Weighted clusters for the spin-1 bilinear-biquadratic model on the anisotropic honeycomb lattice, J = (1, 0.3), b = 0.8

Spins 1 sit on the infinite anisotropic honeycomb lattice. Its 2D cell has two sites (A1, A2), and A2(−1,0) is A2 shifted by (−1,0) cells. Each cell's three bonds form two symmetry classes:
class 1, J₁ = 1: A1–A2, A1–A2(−1,0) (making chains)
class 2, J₂ = 0.3: A1–A2(0,−1) (making dimers)
H = Σ J [Sᵢ·Sⱼ + b (Sᵢ·Sⱼ)²] counts each bond once, with b = 0.8 and ħ = 1. Bound the ground-state energy per site, e.

Bounds are rounded outwards (lower ones down, upper ones up). Unless stated otherwise, gaps and percentages come from the printed numbers.

Let c₁, c₂ be the means of ⟨S·S⟩ over each class and q₁, q₂ those of ⟨(S·S)²⟩ over each class. Then e = c₁ + 0.15 c₂ + 0.8 q₁ + 0.12 q₂. One bond has S·S = −2, −1, 1 at total spin 0, 1, 2, with levels 1.2, −0.2, 1.8 in class 1; 0.36, −0.06, 0.54 in class 2. Term by term, e ≥ −0.2 − (1/2) × 0.06 = −0.2300.

Any state bounds e from above. These repeat a unit along the given cell vectors, perhaps with commuting or disjoint gates on top, so that interval arithmetic can evaluate them on the infinite lattice.
optimized unit | repeated by | e ≤
two unentangled spins | (1,0) (0,1) | 0.69 + 10⁻⁶
one 10-site cluster | (2,1) (1,−2) | 0.2905
two 10-site clusters joined by two 3-site gates | (4,−2) (1,2) | 0.2634

For Anderson's cluster bound, spread one cell's total couplings, 2 for c₁, 0.3 for c₂, 1.6 for q₁ and 0.24 for q₂, over the matching terms in a cluster, to make an operator W. Averaged over its symmetry copies, ⟨W⟩ = 2e in the ground state, so e ≥ λ/2 for its lowest eigenvalue λ. The weights can be tuned, and other terms added with weights that cancel over equivalent places, since neither changes that average. These are six of 32 clusters tried with tuned weights, each the best trade-off of bound and simplicity in its size range, except V, picked as a weaker contrast:
I, A1 with its three neighbours: A1, A2(0,−1), A2, A2(−1,0)
II, a class-2 bond with three of its four neighbours: A1, A2(0,−1), A1(0,−1), A1(1,−1), A2(−1,0)
III, A1 with its three neighbours and two further sites: A1, A2(0,−1), A2, A2(−1,0), A1(1,0), A1(−1,0)
IV, a class-1 bond with its four neighbours and two further sites: A1, A2, A1(0,1), A2(0,−1), A1(1,0), A2(−1,0), A1(−1,0), A2(1,0)
V, a hexagon with two of its six neighbours: A1, A2, A1(1,0), A2(1,−1), A1(1,−1), A2(0,−1), A1(0,1), A2(1,−2)
VI, A1 with its three neighbours and six further sites: A1, A2(0,−1), A2, A2(−1,0), A1(0,1), A1(−1,1), A1(1,0), A1(−1,0), A2(1,0), A2(−2,0)

The table has certified lower bounds on e, with the number of free weights in brackets. The gap is from a row's best bound to the best trial state's energy, relative to 0.9633, that state's depth below the infinite-temperature energy 92/75.
cluster | sites | bonds by class | equal weights | tuned weights | added pair terms | added four-site terms | gap | seconds
I | 4 | 2+1 | −0.0543 | none free | none free | none free | 33% | <0.1
II | 5 | 3+1 | −0.0553 | −0.0543 (4) | −0.0543 (8) | −0.0543 (9) | 33% | <0.1
III | 6 | 4+1 | 0.0836 | 0.1275 (2) | 0.1328 (4) | none free | 14% | 0.2
IV | 8 | 5+2 | 0.0890 | 0.1459 (4) | 0.1513 (12) | 0.1520 (32) | 12% | 1
V | 8 | 4+4 | −0.0502 | −0.0492 (2) | −0.0460 (4) | none free | 32% | 0.4
VI | 10 | 6+3 | 0.1209 | 0.1676 (6) | 0.1718 (26) | not run | 9.5% | 30
On VI, tuned weights close 33% of the gap from 0.1209 and added pair terms 2.9%. The 6 sites of III beat the 8 of V by 0.1788.

Number the sites of VI from 1 to 10. Each row's terms share its weight evenly.
for | terms | equal weight | mean in a ground state of that W | tuned weight
c₁ | 1–3, 1–4 | 2/3 | −0.738 | 1.12
c₁ | 3–7, 4–8 | 2/3 | −0.879 | 0.67
c₁ | 7–9, 8–10 | 2/3 | −0.980 | 0.21
c₂ | 1–2 | 0.1 | −0.737 | 0.1
c₂ | 3–5, 4–6 | 0.2 | −0.469 | 0.2
q₁ | 1–3, 1–4 | 8/15 | 1.238 | 0.89
q₁ | 3–7, 4–8 | 8/15 | 1.137 | 0.53
q₁ | 7–9, 8–10 | 8/15 | 1.048 | 0.18
q₂ | 1–2 | 0.08 | 1.189 | 0.07
q₂ | 3–5, 4–6 | 0.16 | 1.375 | 0.17
Equal weights let c₁ be −0.980 on 7–9 but −0.738 on the equivalent 1–3. Tuning gives these two terms the weights 0.11 and 0.56, and both means become −0.857 in a mixture of the tuned W's lowest states. For total Sᶻ = 0, 1, 2, 3, 4, W's lowest levels are 0.3353, 0.3353, 0.3353, 0.3380, 0.3706, and no other sector goes below the least of them. With these rounded weights, interval Cholesky factorization proves W ≥ 0.3352, so e ≥ 0.1676.

That optimum still tells apart operators that the lattice makes equivalent. Added terms equalize the sets (a), (b) and (c) in turn, each the best of up to four tried, using four of the 20 further free weights.
set | added terms | mean just before its turn | weight
(a) | S·S on 2–9, 2–10 | −0.531 | −0.019
(a) | S·S on 5–8, 6–7 | −0.165 | 0.019
(b) | (S·S)² on 2–9, 2–10 | 1.212 | −0.013
(b) | (S·S)² on 5–8, 6–7 | 1.354 | 0.013
(c) | (S·S)² on 2–7, 2–8 | 1.311 | 0.004
(c) | (S·S)² on 3–6, 4–5 | 1.346 | 0.002
(c) | (S·S)² on 5–9, 6–10 | 1.193 | −0.006
The ten earlier weights are now 1.099, 0.685, 0.216, 0.12, 0.18, 0.873, 0.551, 0.176, 0.093, 0.147. With this rounding, W ≥ 0.3411, so e ≥ 0.1705, a gain of 0.0029. With unrounded weights, the three steps bring 70%, 19% and 11% of the gain. The table's 0.1718 comes from a separate certificate, with all 26 free weights tuned to seven decimals.

The best lower bound is the table's entry for VI with added pair terms, whose certificate isn't printed. So 0.1718 ≤ e ≤ 0.2634, which is 0.4266 to 0.5182 below the unentangled state's 0.69. Diagonalizing 12 sites with periods (2,−2) (1,2) gives an uncertified 0.1644, which the lower bound rules out for the infinite lattice.
uncertified mean | optimum of cluster VI | best trial state | difference × coefficient in e
c₁ | −0.8514 | −0.8829 | −0.0315
c₂ | −0.3783 | −0.0880 | 0.0435
q₁ | 1.1527 | 1.2427 | 0.0720
q₂ | 1.3152 | 1.3781 | 0.0075
The last column adds up to 0.0915, which differs from cluster VI's gap of 0.0916 owing to rounding.

Retuning cluster IV, without added terms, at other values of b gives these bounds, beside its uncertified means:
b | e ≥ | c₁ | c₂ | q₁ | q₂
0.2 | −1.0078 | −1.39 | −0.98 | 2.33 | 1.95
0.4 | −0.5112 | −1.28 | −0.79 | 1.95 | 1.78
0.6 | −0.1451 | −1.01 | −0.56 | 1.36 | 1.54
1 | 0.4041 | −0.81 | −0.27 | 1.06 | 1.24
1.2 | 0.6503 | −0.77 | −0.23 | 1.04 | 1.19
1.6 | 1.1302 | −0.74 | −0.18 | 1.02 | 1.15
Used as a trial state at another b, the original ground state has energy e + (q₁ + 0.15 q₂)(b − 0.8), which can't be below that row's bound. Since e ≤ 0.2634, b = 0.4 gives q₁ + 0.15 q₂ ≤ (−0.5112 − 0.2634)/(−0.4) ≤ 1.937.